Li₃H⁹⁺ as a chain of two pairs: a lower bound from the local energy, built term by term

An electron moves around these fixed nuclei, with positions (x, y, z) in bohr:
  1: charge 1 at (0, 0, −2.3)
  2: charge 3 at (0, 0, −1.3)
  3: charge 3 at (0, 0, 0.2)
  4: charge 3 at (0, 0, 1.2)
E is the ground-state energy. In atomic units, without the constant repulsion between the nuclei, H = −∇²/2 + V, where V is the sum over the nuclei of −(charge)/(distance from the nucleus). Write Δ for ∇².
A variational calculation with many Gaussians gives E ≈ −10.214 (computed). The task is to prove a lower bound without a basis set.

Terms that are alike share a coefficient, and are written as sums:
  Σ is over all the nuclei
  Σ_A is over nucleus 1
  Σ_B is over nucleus 2
  Σ_C is over nucleus 3
  Σ_D is over nucleus 4
  Σ_K is over the pair (1, 2), 1.0 apart
  Σ_L is over the pair (3, 4), 1.0 apart
  Σ_M is over the pair (2, 3), 1.5 apart
Inside a sum, a is the electron's distance from the first nucleus and b from the second. So |∇a| = 1 and Δa = 2/a, and c = ∇a·∇b is the cosine of the angle between the directions to the two nuclei. Also r² = x² + y² + z².

The local energy of φ = exp(−S) is
  W = Hφ/φ = V + ΔS/2 − |∇S|²/2.
For any state ψ, integration by parts gives ⟨ψ|H − W|ψ⟩ = ∫|∇ψ − ψ∇φ/φ|²/2 ≥ 0, so E ≥ inf W (Barta's inequality). Here S must be finite inside the region. It may have cusps, but no kink across a surface, which would add a delta function to W. W is concave in the coefficients of S, so optimizing them is a convex problem with one constraint for each configuration, and only a few constraints are active. Adding a multiple of f to S changes W at the rate Δf/2 − ∇S·∇f. It can raise the best bound by at most its coefficient times the sum of these rates, weighted by the active constraints' Lagrange multipliers. Limits are for ε → 0⁺. Where W diverges, the constraint is that its leading coefficient is not negative, and the rates are those of that coefficient. The rates use the printed coefficients. Multipliers and optimized values are only computed. The multipliers add up to 1, apart from those where W diverges, and negligible ones are left out. “Proved” means that W ≥ the bound was verified for all configurations by interval arithmetic on boxes, with 1/r as a coordinate far away, and with each pole bounded through its coefficient. Proved bounds are rounded down, and the gaps and their percentages come from the bounds and E as printed.

Start with S = α Σ_A(a) + β Σ_B(a) + γ Σ_C(a) + δ Σ_D(a), a product of orbitals on all the nuclei. W's poles at the nuclei must not be negative, so α ≥ 1, β ≥ 3, γ ≥ 3 and δ ≥ 3. But far away all the ∇a are parallel, so |∇S|² tends to at least 100, and the best bound is only −50. S needs each cusp only near its own nucleus.

Each new term comes from a scan of simple ones, with additive constants sized from the variational calculation. Every candidate in turn is added, with all the coefficients roughly optimized, and one is picked by how close its bound comes to the computed E, with a penalty for a long formula. The other candidates shown are sampled afterwards, favouring those that gain, but leaving out any that beat it or nearly tie. Pairs of the candidates shown are tried too, though some may be skipped. A pair is kept only if it looks clearly better than those tried that include the term picked and have no tiny coefficient. The search also tries dropping a term that it added earlier, or changing any additive constant in it. These tries are reported only when they are adopted.

Round 1. About 370 candidates are tried for a term ηf, including these:
  f = ln(Σ_A(exp(−6a)) + 5 Σ_B(exp(−6a)) + Σ_C(exp(−6a)) + Σ_D(exp(−6a))).
  f = ln(Σ_A(exp(−6a)) + 10 Σ_B(exp(−6a)) + Σ_C(exp(−6a)) + Σ_D(exp(−6a))).
  f = ln(Σ_A(exp(−2.5a)) + Σ_B(exp(−2.5a)) + 1.5 Σ_C(exp(−2.5a)) + Σ_D(exp(−2.5a))).
  f = Σ_L(a/(a + b)), Δf = Σ_L(2/(a(a + b)) − 2(2 + c)/(a + b)² − 2a/(b(a + b)²) + 4a(1 + c)/(a + b)³).
  f = Σ_K(ln(a + b)), Δf = Σ_K(2/(a(a + b)) + 2/(b(a + b)) − 2(1 + c)/(a + b)²).
With all the coefficients optimized again:
  f | best η | bound
  ln(Σ_A(exp(−6a)) + 5 Σ_B(exp(−6a)) + Σ_C(exp(−6a)) + Σ_D(exp(−6a))) | −0.42 | −13.13
  ln(Σ_A(exp(−6a)) + 10 Σ_B(exp(−6a)) + Σ_C(exp(−6a)) + Σ_D(exp(−6a))) | −0.42 | −13.12
  ln(Σ_A(exp(−2.5a)) + Σ_B(exp(−2.5a)) + 1.5 Σ_C(exp(−2.5a)) + Σ_D(exp(−2.5a))) | −1.3 | −10.51
  Σ_L(a/(a + b)) | no gain (meaning under about 1% of what is left to gain)
  Σ_K(ln(a + b)) | 6.4 | −49.17
Keep ln(Σ_A(exp(−2.5a)) + Σ_B(exp(−2.5a)) + 1.5 Σ_C(exp(−2.5a)) + Σ_D(exp(−2.5a))), so that S = α Σ_A(a) + β Σ_B(a) + γ Σ_C(a) + δ Σ_D(a) + η ln(Σ_A(exp(−2.5a)) + Σ_B(exp(−2.5a)) + 1.5 Σ_C(exp(−2.5a)) + Σ_D(exp(−2.5a))).
With η = −1.28, δ = 0.45, γ = 0.02, β = 0.2 and α = 0.06, E ≥ −10.53 is proved, which leaves a gap of 0.32 to the computed E.

Round 2. About 370 candidates are tried for a term ζf, including these:
  f = ln(Σ_A(exp(−3a)) + Σ_B(exp(−3a)) + Σ_C(exp(−3a)) + 0.03 Σ_D(exp(−3a))).
  f = Σ_L((a − b)²/(a + b)²), Δf = Σ_L(4(a − b)/(a(a + b)²) − 4(a − b)/(b(a + b)²) + 4(1 − c)/(a + b)² − 4(a − b)²/(a(a + b)³) − 4(a − b)²/(b(a + b)³) + 12(1 + c)(a − b)²/(a + b)⁴).
  f = ln(Σ_A(exp(−2.5a)) + Σ_B(exp(−2.5a)) + 30 Σ_C(exp(−2.5a)) + Σ_D(exp(−2.5a))).
  f = Σ_L((a − b)²), Δf = Σ_L(12 − 4a/b − 4b/a − 4c).
  f = ln(Σ(1/(2 + a)⁴)), for which, with m for the sum, ∇m = Σ((−4/(2 + a)⁵)∇a), Δm = Σ(20/(2 + a)⁶ − 8/(a(2 + a)⁵)) and Δf = Δm/m − |∇m|²/m².
  f = ln(5 Σ_A(exp(−2.5a)) + Σ_B(exp(−2.5a)) + Σ_C(exp(−2.5a)) + Σ_D(exp(−2.5a))).
  f = Σ_C(a²/(0.5 + a)), Δf = Σ_C(6/(0.5 + a) − 6a/(0.5 + a)² + 2a²/(0.5 + a)³).
With all the coefficients optimized again:
  f | best ζ | bound
  ln(Σ_A(exp(−3a)) + Σ_B(exp(−3a)) + Σ_C(exp(−3a)) + 0.03 Σ_D(exp(−3a))) | −0.19 | −10.40
  Σ_L((a − b)²/(a + b)²) | −0.023 | −10.51
  ln(Σ_A(exp(−2.5a)) + Σ_B(exp(−2.5a)) + 30 Σ_C(exp(−2.5a)) + Σ_D(exp(−2.5a))) | −0.38 | −10.37
  Σ_L((a − b)²) | 0.056 | −10.49
  ln(Σ(1/(2 + a)⁴)) | −0.14 | −10.50
  ln(5 Σ_A(exp(−2.5a)) + Σ_B(exp(−2.5a)) + Σ_C(exp(−2.5a)) + Σ_D(exp(−2.5a))) | 0.31 | −10.49
  Σ_C(a²/(0.5 + a)) | −0.14 | −10.50
Keep ln(Σ_A(exp(−2.5a)) + Σ_B(exp(−2.5a)) + 30 Σ_C(exp(−2.5a)) + Σ_D(exp(−2.5a))), so that S = α Σ_A(a) + β Σ_B(a) + γ Σ_C(a) + δ Σ_D(a) + η ln(Σ_A(exp(−2.5a)) + Σ_B(exp(−2.5a)) + 1.5 Σ_C(exp(−2.5a)) + Σ_D(exp(−2.5a))) + ζ ln(Σ_A(exp(−2.5a)) + Σ_B(exp(−2.5a)) + 30 Σ_C(exp(−2.5a)) + Σ_D(exp(−2.5a))).
With ζ = −0.4, η = −1.075, δ = 0.42, γ = −0.5, β = 0.4 and α = −0.18, E ≥ −10.379 is proved, which leaves a gap of 0.17.
At the optimum, the active constraints are:
  (1) (0.423, 0, 0.607), 0.59 from nucleus 3: multiplier 0.544
  (2) (0.38, 0, 0.05), 0.41 from nucleus 3: multiplier 0.24
  (3) (0.22, 0, 1.21), 0.22 from nucleus 4: multiplier 0.14
  (4) (0, 0, 0.12), 0.080 from nucleus 3: multiplier 0.07
  (5) (0.2, 0, −1.47), 0.26 from nucleus 2: multiplier 0.006

Round 3. About 360 candidates are tried for a term κf, including these:
  f = ln(Σ(exp(−6a))), for which, with m for the sum, ∇m = Σ((−6 exp(−6a))∇a), Δm = Σ((36 − 12/a) exp(−6a)) and Δf = Δm/m − |∇m|²/m².
  f = ln(Σ_A(exp(−3a)) + 5 Σ_B(exp(−3a)) + Σ_C(exp(−3a)) + Σ_D(exp(−3a))).
  f = Σ_M(ab/(1 + a + b)), Δf = Σ_M(2a/(b(1 + a + b)) + 2b/(a(1 + a + b)) + 2c/(1 + a + b) − 2a(2 + c)/(1 + a + b)² − 2b(2 + c)/(1 + a + b)² + 4ab(1 + c)/(1 + a + b)³).
  f = Σ_L(ln(a + b)), Δf = Σ_L(2/(a(a + b)) + 2/(b(a + b)) − 2(1 + c)/(a + b)²).
  f = Σ_A(ln(0.5 + a²)), Δf = Σ_A(6/(0.5 + a²) − 4a²/(0.5 + a²)²).
With all the coefficients optimized again:
  f | rates at (1), (2), (3), (4), (5) | weighted sum | best κ | bound
  ln(Σ(exp(−6a))) | 10, 4.8, −8.4, −55, −3.1 | 1.5 | 0.0066 | −10.369
  ln(Σ_A(exp(−3a)) + 5 Σ_B(exp(−3a)) + Σ_C(exp(−3a)) + Σ_D(exp(−3a))) | 3.1, 3.1, −3.3, −24, −1.9 | 0.28 | 0.070 | −10.357
  Σ_M(ab/(1 + a + b)) | −0.38, −0.44, −0.42, 4.7, 0.22 | −0.041 | −0.11 | −10.371
  Σ_L(ln(a + b)) | −0.51, −1.9, −0.22, 4.5, −0.89 | −0.45 | −0.12 | −10.345
  Σ_A(ln(0.5 + a²)) | −0.61, 0.81, −0.61, 2.7, 3.3 | −0.014 | no gain
Keep Σ_L(ln(a + b)), so that S = α Σ_A(a) + β Σ_B(a) + γ Σ_C(a) + δ Σ_D(a) + η ln(Σ_A(exp(−2.5a)) + Σ_B(exp(−2.5a)) + 1.5 Σ_C(exp(−2.5a)) + Σ_D(exp(−2.5a))) + ζ ln(Σ_A(exp(−2.5a)) + Σ_B(exp(−2.5a)) + 30 Σ_C(exp(−2.5a)) + Σ_D(exp(−2.5a))) + κ Σ_L(ln(a + b)).
With κ = −0.12, ζ = −0.4, η = −1.073, δ = 0.51, γ = −0.379, β = 0.1 and α = 0.13, E ≥ −10.349 is proved, which leaves a gap of 0.14.
At the optimum, the active constraints are:
  (1) (0.37, 0, 0.63), 0.57 from nucleus 3: multiplier 0.41
  (2) (0.41, 0, −0.11), 0.51 from nucleus 3: multiplier 0.36
  (3) (0.26, 0, 1.27), 0.27 from nucleus 4: multiplier 0.16
  (4) (0, 0, 0.68), 0.48 from nucleus 3: multiplier 0.07
  (5) (ε, 0, 0.2), on nucleus 3: εW → γ − 2.33η − 2.49ζ + κ − 3 (to three digits), multiplier 0.75

Round 4. About 360 candidates are tried for a term νf, including these:
  f = Σ_C(ln(0.2 + a²)), Δf = Σ_C(6/(0.2 + a²) − 4a²/(0.2 + a²)²).
  f = Σ_L(1/(a² + b²)), Δf = Σ_L(−12/(a² + b²)² + 8a²/(a² + b²)³ + 8b²/(a² + b²)³ + 16abc/(a² + b²)³).
  f = ln(0.2 + r²), Δf = 6/(0.2 + r²) − 4r²/(0.2 + r²)².
  f = ln(0.5 + r²), Δf = 6/(0.5 + r²) − 4r²/(0.5 + r²)².
  f = ln(Σ(1/(0.2 + a))), for which, with m for the sum, ∇m = Σ((−1/(0.2 + a)²)∇a), Δm = Σ(2/(0.2 + a)³ − 2/(a(0.2 + a)²)) and Δf = Δm/m − |∇m|²/m².
One more from the sample is left out, because its weighted sum of rates is unreliable.
With all the coefficients optimized again:
  f | rates at (1), (2), (3), (4), (5) | weighted sum | best ν | bound
  Σ_C(ln(0.2 + a²)) | −1.2, −2.9, −2.8, 2.3, 0 | −1.8 | −0.025 | −10.306
  Σ_L(1/(a² + b²)) | −0.063, 2.2, 3.6, −24, 0 | −0.34 | no gain
  ln(0.2 + r²) | −1.6, −1.2, −2.5, 0.43, 0 | −1.5 | −0.016 | −10.325
  ln(0.5 + r²) | −0.75, −0.041, −2.0, 0.75, 0 | −0.59 | −0.056 | −10.323
  ln(Σ(1/(0.2 + a))) | 0.87, 1.5, 1.7, −0.52, −3.7 | −1.6 | −0.027 | −10.321
Keep Σ_C(ln(0.2 + a²)), so that S = α Σ_A(a) + β Σ_B(a) + γ Σ_C(a) + δ Σ_D(a) + η ln(Σ_A(exp(−2.5a)) + Σ_B(exp(−2.5a)) + 1.5 Σ_C(exp(−2.5a)) + Σ_D(exp(−2.5a))) + ζ ln(Σ_A(exp(−2.5a)) + Σ_B(exp(−2.5a)) + 30 Σ_C(exp(−2.5a)) + Σ_D(exp(−2.5a))) + κ Σ_L(ln(a + b)) + ν Σ_C(ln(0.2 + a²)).
With ν = −0.025, κ = −0.11, ζ = −0.4, η = −1.074, δ = 0.53, γ = −0.39, β = 0.29 and α = −0.034, E ≥ −10.307 is proved, which leaves a gap of 0.093.
At the optimum, the active constraints are:
  (1) (0.55, 0, 0.02), 0.58 from nucleus 3: multiplier 0.293
  (2) (0, 0, 0.67), 0.47 from nucleus 3: multiplier 0.25
  (3) (0.3, 0, 1.3), 0.32 from nucleus 4: multiplier 0.23
  (4) (0.1, 0, 0.1), 0.14 from nucleus 3: multiplier 0.15
  (5) (0.36, 0, 0.63), 0.56 from nucleus 3: multiplier 0.07
  (6) (0.25, 0, −1.43), 0.28 from nucleus 2: multiplier 0.007

Round 5. About 350 candidates are tried for a term τf, including these:
  f = Σ_D(1/(0.05 + a²)), Δf = Σ_D(8a²/(0.05 + a²)³ − 6/(0.05 + a²)²).
  f = ln(Σ_A(exp(−4a)) + 10 Σ_B(exp(−4a)) + Σ_C(exp(−4a)) + Σ_D(exp(−4a))).
  f = Σ_L(b/(1 + a)), Δf = Σ_L(2/(b(1 + a)) − 2b/(a(1 + a)²) − 2c/(1 + a)² + 2b/(1 + a)³).
  f = Σ_L(b/(0.5 + a)), Δf = Σ_L(2/(b(0.5 + a)) − 2b/(a(0.5 + a)²) − 2c/(0.5 + a)² + 2b/(0.5 + a)³).
  f = Σ_A(√(0.5 + a²)), Δf = Σ_A(3/√(0.5 + a²) − a²/((0.5 + a²)√(0.5 + a²))).
  f = ln(Σ_A(exp(−4a)) + 0.03 Σ_B(exp(−4a)) + Σ_C(exp(−4a)) + Σ_D(exp(−4a))).
  f = Σ_L(1/(a² + b²)).
With all the coefficients optimized again:
  f | rates at (1), (2), (3), (4), (5), (6) | weighted sum | best τ | bound
  Σ_D(1/(0.05 + a²)) | 2.2, −5.8, 81, 4.0, 4.8, 0.20 | 19 | 0.00057 | −10.297
  ln(Σ_A(exp(−4a)) + 10 Σ_B(exp(−4a)) + Σ_C(exp(−4a)) + Σ_D(exp(−4a))) | 7.1, 0.37, 1.5, −13, 4.2, −1.6 | 0.85 | 0.036 | −10.284
  Σ_L(b/(1 + a)) | −0.10, 2.3, −0.091, −4.6, 1.0, −0.032 | −0.095 | −0.078 | −10.302
  Σ_L(b/(0.5 + a)) | 0.763, 3.94, −0.0901, −10.6, 1.96, 0.145 | −0.26 | −0.017 | −10.303
  Σ_A(√(0.5 + a²)) | 0.750, −0.610, −1.80, 2.57, −0.730, 1.54 | −0.0016 | no gain
  ln(Σ_A(exp(−4a)) + 0.03 Σ_B(exp(−4a)) + Σ_C(exp(−4a)) + Σ_D(exp(−4a))) | 6.4, 0.26, 1.5, −15, 4.0, −0.85 | 0.31 | 0.036 | −10.300
  Σ_L(1/(a² + b²)) | 2.4, −24, 3.7, 3.4, −0.47, 0.18 | −4.0 | −0.0080 | −10.287
Keep ln(Σ_A(exp(−4a)) + 10 Σ_B(exp(−4a)) + Σ_C(exp(−4a)) + Σ_D(exp(−4a))), so that S = α Σ_A(a) + β Σ_B(a) + γ Σ_C(a) + δ Σ_D(a) + η ln(Σ_A(exp(−2.5a)) + Σ_B(exp(−2.5a)) + 1.5 Σ_C(exp(−2.5a)) + Σ_D(exp(−2.5a))) + ζ ln(Σ_A(exp(−2.5a)) + Σ_B(exp(−2.5a)) + 30 Σ_C(exp(−2.5a)) + Σ_D(exp(−2.5a))) + κ Σ_L(ln(a + b)) + ν Σ_C(ln(0.2 + a²)) + τ ln(Σ_A(exp(−4a)) + 10 Σ_B(exp(−4a)) + Σ_C(exp(−4a)) + Σ_D(exp(−4a))).
With τ = 0.036, ν = −0.022, κ = −0.11, ζ = −0.33, η = −1.166, δ = 0.512, γ = −0.29, β = 0.2 and α = 0.048, E ≥ −10.287 is proved, which leaves a gap of 0.073.
At the optimum, the active constraints with the largest multipliers are:
  (1) (0.32, 0, 1.3), 0.34 from nucleus 4: multiplier 0.241
  (2) (0.21, 0, 0.16), 0.21 from nucleus 3: multiplier 0.22
  (3) (0, 0, 0.76), 0.44 from nucleus 4: multiplier 0.2
  (4) (0.53, 0, −0.24), 0.69 from nucleus 3: multiplier 0.19

Round 6. About 340 candidates are tried for a term ξf, including these:
  f = ln(Σ(1/(0.2 + a)²)), for which, with m for the sum, ∇m = Σ((−2/(0.2 + a)³)∇a), Δm = Σ(6/(0.2 + a)⁴ − 4/(a(0.2 + a)³)) and Δf = Δm/m − |∇m|²/m².
  f = Σ_M(ab/(0.1 + a + b)), Δf = Σ_M(2a/(b(0.1 + a + b)) + 2b/(a(0.1 + a + b)) + 2c/(0.1 + a + b) − 2a(2 + c)/(0.1 + a + b)² − 2b(2 + c)/(0.1 + a + b)² + 4ab(1 + c)/(0.1 + a + b)³).
  f = ln(Σ(exp(−3a))), for which, with m for the sum, ∇m = Σ((−3 exp(−3a))∇a), Δm = Σ((9 − 6/a) exp(−3a)) and Δf = Δm/m − |∇m|²/m².
  f = Σ_K(ln(0.2 + (a − b)²)), Δf = Σ_K(4(a − b)/(a(0.2 + (a − b)²)) − 4(a − b)/(b(0.2 + (a − b)²)) + 4(1 − c)/(0.2 + (a − b)²) + 8(a − b)²(c − 1)/(0.2 + (a − b)²)²).
  f = Σ_A(√(0.5 + a²)).
  f = ln(Σ(exp(−4a))), for which, with m for the sum, ∇m = Σ((−4 exp(−4a))∇a), Δm = Σ((16 − 8/a) exp(−4a)) and Δf = Δm/m − |∇m|²/m².
  f = Σ_D(ln(1 + a)), Δf = Σ_D(2/(a(1 + a)) − 1/(1 + a)²).
With all the coefficients optimized again:
  f | best ξ | bound
  ln(Σ(1/(0.2 + a)²)) | 0.013 | −10.278
  Σ_M(ab/(0.1 + a + b)) | no gain
  ln(Σ(exp(−3a))) | no gain
  Σ_K(ln(0.2 + (a − b)²)) | −0.11 | −10.283
  Σ_A(√(0.5 + a²)) | −1.2 | −10.283
  ln(Σ(exp(−4a))) | no gain
  Σ_D(ln(1 + a)) | −0.31 | −10.272
Keep Σ_D(ln(1 + a)), so that S = α Σ_A(a) + β Σ_B(a) + γ Σ_C(a) + δ Σ_D(a) + η ln(Σ_A(exp(−2.5a)) + Σ_B(exp(−2.5a)) + 1.5 Σ_C(exp(−2.5a)) + Σ_D(exp(−2.5a))) + ζ ln(Σ_A(exp(−2.5a)) + Σ_B(exp(−2.5a)) + 30 Σ_C(exp(−2.5a)) + Σ_D(exp(−2.5a))) + κ Σ_L(ln(a + b)) + ν Σ_C(ln(0.2 + a²)) + τ ln(Σ_A(exp(−4a)) + 10 Σ_B(exp(−4a)) + Σ_C(exp(−4a)) + Σ_D(exp(−4a))) + ξ Σ_D(ln(1 + a)).
With ξ = −0.3, τ = 0.04, ν = −0.024, κ = −0.09, ζ = −0.35, η = −1.18, δ = 0.695, γ = −0.38, β = 0.1 and α = 0.206, E ≥ −10.276 is proved, which leaves a gap of 0.062.

In all, S = 0.206 Σ_A(a) + 0.1 Σ_B(a) − 0.38 Σ_C(a) + 0.695 Σ_D(a) − 1.18 ln(Σ_A(exp(−2.5a)) + Σ_B(exp(−2.5a)) + 1.5 Σ_C(exp(−2.5a)) + Σ_D(exp(−2.5a))) − 0.35 ln(Σ_A(exp(−2.5a)) + Σ_B(exp(−2.5a)) + 30 Σ_C(exp(−2.5a)) + Σ_D(exp(−2.5a))) − 0.09 Σ_L(ln(a + b)) − 0.024 Σ_C(ln(0.2 + a²)) + 0.04 ln(Σ_A(exp(−4a)) + 10 Σ_B(exp(−4a)) + Σ_C(exp(−4a)) + Σ_D(exp(−4a))) − 0.3 Σ_D(ln(1 + a))
gives E ≥ −10.276. The gap is 0.61% of the binding energy, −E.